The one-dimensional soft-Coulomb model of He₃²⁺

Four electrons on a continuous line repel by w(r) = 1/√(r² + 1), in atomic units. Fixed nuclei of charges 2, 2 and 2 at x = −2, 0.5 and 2 attract each with v(x) = −2/√((x + 2)² + 1) − 2/√((x − 0.5)² + 1) − 2/√((x − 2)² + 1). E is the lowest singlet, and E′ the lowest triplet. Nuclear repulsion is not included.

Bounds, including those on v, orbital energies and Onsager's cost, are rounded outwards (lower ones down, upper ones up). Gaps and the percentage recovered come from the printed numbers.

Cutting the line at ±10 with Neumann conditions can only lower E, and v ≥ −0.624 outside. With one, two, three or four electrons out there, their repulsion dropped and the rest bounded as below, the energy is at least −8.340 − 0.624 = −8.964, −6.305 − 2 × 0.624 = −7.553, −3.500 − 3 × 0.624 = −5.372 or −4 × 0.624 = −2.496. So a lower bound for |x| < 10 holds on the whole line, up to −8.964.

At the nuclei, v(−2) = −2 − 2/√7.25 − 2/√17 = −3.228, v(0.5) = −2/√7.25 − 2 − 2/√3.25 = −3.852 and v(2) = −2/√17 − 2/√3.25 − 2 = −3.594. Inside the cuts, orbitals 1 to 4 have energies of at least −3.500, −2.926, −2.485, −1.901. Dropping w gives E ≥ −2 × 3.500 − 2 × 2.926 = −12.852.

Onsager: w is positive definite, so the four electrons with countercharges 1.2, 1.3 and 1.2 at −2, 0.5 and 2 have energy ≥ 0, self-terms included. In place of their repulsion, v becomes −0.8/√((x + 2)² + 1) − 0.7/√((x − 0.5)² + 1) − 0.8/√((x − 2)² + 1), at a cost of ½(4 + 1.2² + 1.3² + 1.2²)w(0) + 1.56w(1.5) + 1.56w(2.5) + 1.44w(4) ≤ 6.079. The new levels inside the cuts give E ≥ −2 × 1.257 − 2 × 0.961 − 6.079 = −10.515, recovering 77% of w's effect (about 3.05).

A preliminary trial state gives E ≤ −9.8. Bazley's inequality w ≥ P[P(w + c)⁻¹P]⁻¹P − c holds for any projection P and shift c > 0. If P keeps the orbital products with energy under the cutoff −9.8 + 6c, all others stay at or above −9.8, and a finite matrix gives the bound. Projected singly, the pairs in the orbitals (1,1,2,2), even or odd under exchange, would trade means for harmonic means:
pair | number | ⟨w⟩ | 1/⟨1/(w + 0.1)⟩ − 0.1
(1,1) even | 1 | 0.736 | 0.673
(1,2) odd | 3 | 0.539 − 0.097 ≈ 0.442 | 0.400
(1,2) even | 1 | 0.539 + 0.097 ≈ 0.636 | 0.547
(2,2) even | 1 | 0.581 | 0.466
First order is about −12.852 + 0.736 + 3 × 0.442 + 0.636 + 0.581 ≈ −9.573. The cutoff −9.2 keeps 91 singlets and gives −9.812. The best trial state's main configurations in the first eight orbitals have these uncertified weights.
orbitals | energy | in that matrix's lowest state | in the best trial state
(1,1,2,2) | −2 × 3.500 − 2 × 2.926 = −12.852 | 0.7825 | 0.7794
(1,1,2,4) | −2 × 3.500 − 2.926 − 1.901 = −11.827 | 0.0753 | 0.0762
(1,2,2,3) | −3.500 − 2 × 2.926 − 2.485 = −11.837 | 0.0614 | 0.0616
(1,1,2,3) | −2 × 3.500 − 2.926 − 2.485 = −12.411 | 0.0613 | 0.0615
(1,1,3,3) | −2 × 3.500 − 2 × 2.485 = −11.970 | 0.0081 | 0.0082
(1,2,3,3) | −3.500 − 2.926 − 2 × 2.485 = −11.396 | 0.0030 | 0.0031
(1,2,2,4) | −3.500 − 2 × 2.926 − 1.901 = −11.253 | 0.0016 | 0.0018
all others | – | 0.0068 | 0.0082

Rayleigh–Ritz with walls at ±10 gives upper bounds, and gaps are relative to w's effect, 3.05.
c | cutoff | Neumann states | lower | upper | gap | time
0.1 | −9.2 | 91 | −9.812 | −9.800 | 0.39% | 0.22 s
0.3 | −8 | 256 | −9.8055 | −9.8016 | 0.13% | 0.37 s
0.7 | −5.6 | 1256 | −9.80287 | −9.80206 | 0.027% | 2.7 s
At the fixed cutoff −8, c = 0.015 gives −9.8079, c = 0.15 gives −9.8065, c = 0.3 gives −9.8055 and c = 0.33 gives only the omitted states' −8 − 6 × 0.33 = −9.98. Altogether −9.80287 ≤ E ≤ −9.80206.

The same method encloses the other state.
state | bound without w (inside the cuts) | main orbitals and weight | lower | upper | minus E
lowest triplet | −12.411 | (1,1,2,3), 85% | −9.5122 | −9.5101 | [0.28986, 0.29277]

Moving the three nuclei gives:
spacings | nuclear repulsion | that plus E | E′ − E
1.5, 0.5 | 4w(0.5) + 4w(1.5) + 4w(2) = 7.5854 | [−3.9280, −3.9264] | [0.5202, 0.5250]
2, 1 | 4w(1) + 4w(2) + 4w(3) = 5.8822 | [−4.7603, −4.7580] | [0.4218, 0.4267]
2.5, 1.5 | 4w(1.5) + 4w(2.5) + 4w(4) = 4.674506 | [−5.12837, −5.12755] | [0.28986, 0.29277]
3, 2 | 4w(2) + 4w(3) + 4w(5) = 3.8382 | [−5.2308, −5.2275] | [0.1667, 0.1737]
4, 3 | 4w(3) + 4w(4) + 4w(7) = 2.8007 | [−5.1886, −5.1861] | [0.0249, 0.0321]
So along this path the total has a local minimum between (2.5, 1.5) and (4, 3).